A rank-one comparison for the transverse-field Ising model on a graph of five sites and five bonds

Each site has a spin ½ with Pauli matrices X, Y, Z, and a string is a product of these. Enclose the lowest eigenvalue E₀ of
  (a) H = 2Z₁Z₂ + Z₂Z₃ + 2Z₂Z₄ + 2Z₂Z₅ + 2Z₄Z₅ − 4X₁ − 3X₂ − 3X₃ − 3X₄ − 3X₅
  (b) H = Z₁Z₂ + Z₂Z₃ + 2Z₂Z₄ + 2Z₂Z₅ + 2Z₄Z₅ − 5X₁ − 6X₂ − 5X₃ − 6X₄ − 6X₅
  (c) H = 2Z₁Z₂ + 2Z₂Z₃ + Z₂Z₄ + Z₂Z₅ + Z₄Z₅ − 5X₁ − 5X₂ − 5X₃ − 5X₄ − 5X₅

Bounds, including intermediate ones, are rounded outwards (lower ones down, upper ones up). Percentages come from the rounded numbers as printed.

(a) Write H = T + V, with T the field. Flipping all spins changes neither. In the Z basis and in binary order from all up, with the first spin kept up, V = 9, 1, 1, 1, 7, −1, −1, −1, −5, −5, −5, 3, −3, −3, −3, 5. Adding the two minima gives E₀ ≥ −16 − 5 = −21.

By Perron–Frobenius the ground state is even under that flip, and an even excitation of T's ground state φ reverses at least two X's. In the even sector, T's lowest level is −16 and its next is Δ = 2(3 + 3) = 12 higher, so there T ≥ −4 − 12|φ⟩⟨φ|. With D = V + 13.16, this gives H + 17.16 ≥ D − Δ|φ⟩⟨φ|. As D is positive, the right side is nonnegative just when ⟨φ|D⁻¹|φ⟩ ≤ 1/Δ, and φ weights all configurations equally. Counting equal values of V together, 16⟨φ|D⁻¹|φ⟩ is
  3/8.16 + 3/10.16 + 3/12.16 + 3/14.16 + 1/16.16 + 1/18.16 + 1/20.16 + 1/22.16 ≤ 1.3332 ≤ 16/12,
which proves E₀ ≥ −17.16.

For an upper bound, start from the state with X₁ = X₂ = X₃ = X₄ = X₅ = 1. With c = cos θ and s = sin θ, U = exp(iθG/2) has U†PU = cP + i·sPG if P anticommutes with G. Apply U in turn for
  G = Z₄Y₅, c₁ = 24/25, s₁ = −7/25
  G = Y₁Z₂, c₂ = 24/25, s₂ = −7/25
  G = Z₂Y₄, c₃ = 24/25, s₃ = −7/25
Only products of the fixed strings have nonzero means in the starting state, so ⟨Z₁Z₂⟩ = s₂ = −7/25, ⟨Z₂Z₃⟩ = ⟨Z₂Z₅⟩ = 0, ⟨Z₂Z₄⟩ = c₁s₃ = −168/625, ⟨Z₄Z₅⟩ = s₁c₃ = −168/625, ⟨X₁⟩ = c₂ = 24/25, ⟨X₂⟩ = c₂c₃ = 576/625, ⟨X₃⟩ = 1, ⟨X₄⟩ = c₁c₃ = 576/625, ⟨X₅⟩ = c₁ = 24/25. This gives ⟨H⟩ = 2·(−7/25) + 2·(−168/625) + 2·(−168/625) − 4·(24/25) − 3·(576/625) − 3 − 3·(576/625) − 3·(24/25) = −16.8848.

Hence −17.16 ≤ E₀ ≤ −16.8848, a gap of 31% of the trial energy's depth below the lowest level of the field alone (at −16). Numerically (uncertified) E₀ ≈ −17.0990, so the upper bound has 78% of the slack.

(b) Now V = 8, 0, 0, 0, 6, −2, −2, −2, −4, −4, −4, 4, −2, −2, −2, 6. Adding the two minima gives E₀ ≥ −28 − 4 = −32.

In the even sector, T's lowest level is −28 and its next is Δ = 2(5 + 5) = 20 higher, so there T ≥ −8 − 20|φ⟩⟨φ|. With D = V + 20.6, this gives H + 28.6 ≥ D − Δ|φ⟩⟨φ|. Then 16⟨φ|D⁻¹|φ⟩ is
  3/16.6 + 6/18.6 + 3/20.6 + 1/24.6 + 2/26.6 + 1/28.6 ≤ 0.7998 ≤ 16/20,
which proves E₀ ≥ −28.6.

For an upper bound, take these blocks side by side (unnormalized, with Z = 1 on ↑):
  |↑⟩ + |↓⟩ on site 1, with ⟨X₁⟩ = 1, ⟨Z₁⟩ = 0
  3|↑↑↑⟩ + 4|↑↑↓⟩ + 4|↑↓↑⟩ + 4|↑↓↓⟩ + 4|↓↑↑⟩ + 4|↓↑↓⟩ + 4|↓↓↑⟩ + 3|↓↓↓⟩ on sites 2, 4 and 5, with ⟨X₂⟩ = ⟨X₄⟩ = ⟨X₅⟩ = 56/57, ⟨Z₂⟩ = 0, ⟨Z₂Z₄⟩ = ⟨Z₂Z₅⟩ = ⟨Z₄Z₅⟩ = −7/57
  |↑⟩ + |↓⟩ on site 3, with ⟨X₃⟩ = 1, ⟨Z₃⟩ = 0
A term's mean is the product of its parts' means in the blocks. This gives ⟨H⟩ = 2·(−7/57) + 2·(−7/57) + 2·(−7/57) − 5 − 6·(56/57) − 5 − 6·(56/57) − 6·(56/57) = −540/19 ≤ −28.4210.

Hence −28.6 ≤ E₀ ≤ −28.4210, a gap of 43% of the trial energy's depth below the lowest level of the field alone (at −28). Numerically E₀ ≈ −28.5151, so the upper bound has 53% of the slack.

(c) Now V = 7, 3, 3, 3, 3, −1, −1, −1, −5, −5, −5, −1, −1, −1, −1, 3. Adding the two minima gives E₀ ≥ −25 − 5 = −30.

In the even sector, T's lowest level is −25 and its next is Δ = 2(5 + 5) = 20 higher, so there T ≥ −5 − 20|φ⟩⟨φ|. With D = V + 20.55, this gives H + 25.55 ≥ D − Δ|φ⟩⟨φ|. Then 16⟨φ|D⁻¹|φ⟩ is
  3/15.55 + 7/19.55 + 5/23.55 + 1/27.55 ≤ 0.7996 ≤ 16/20,
which proves E₀ ≥ −25.55.

For an upper bound, take these blocks side by side:
  4|↑↑↑⟩ + 5|↑↑↓⟩ + 6|↑↓↑⟩ + 5|↑↓↓⟩ + 5|↓↑↑⟩ + 6|↓↑↓⟩ + 5|↓↓↑⟩ + 4|↓↓↓⟩ on sites 1, 2 and 3, with ⟨X₁⟩ = ⟨X₃⟩ = 50/51, ⟨X₂⟩ = 49/51, ⟨Z₂⟩ = 0, ⟨Z₁Z₂⟩ = ⟨Z₂Z₃⟩ = −10/51
  |↑↑⟩ + |↑↓⟩ + |↓↑⟩ + |↓↓⟩ on sites 4 and 5, with ⟨X₄⟩ = ⟨X₅⟩ = 1, ⟨Z₄⟩ = ⟨Z₅⟩ = ⟨Z₄Z₅⟩ = 0
This gives ⟨H⟩ = 2·(−10/51) + 2·(−10/51) − 5·(50/51) − 5·(49/51) − 5·(50/51) − 5 − 5 = −1295/51 ≤ −25.3921.

Hence −25.55 ≤ E₀ ≤ −25.3921, a gap of 40% of the trial energy's depth below the lowest level of the field alone (at −25). Numerically E₀ ≈ −25.5385, so the upper bound has 93% of the slack.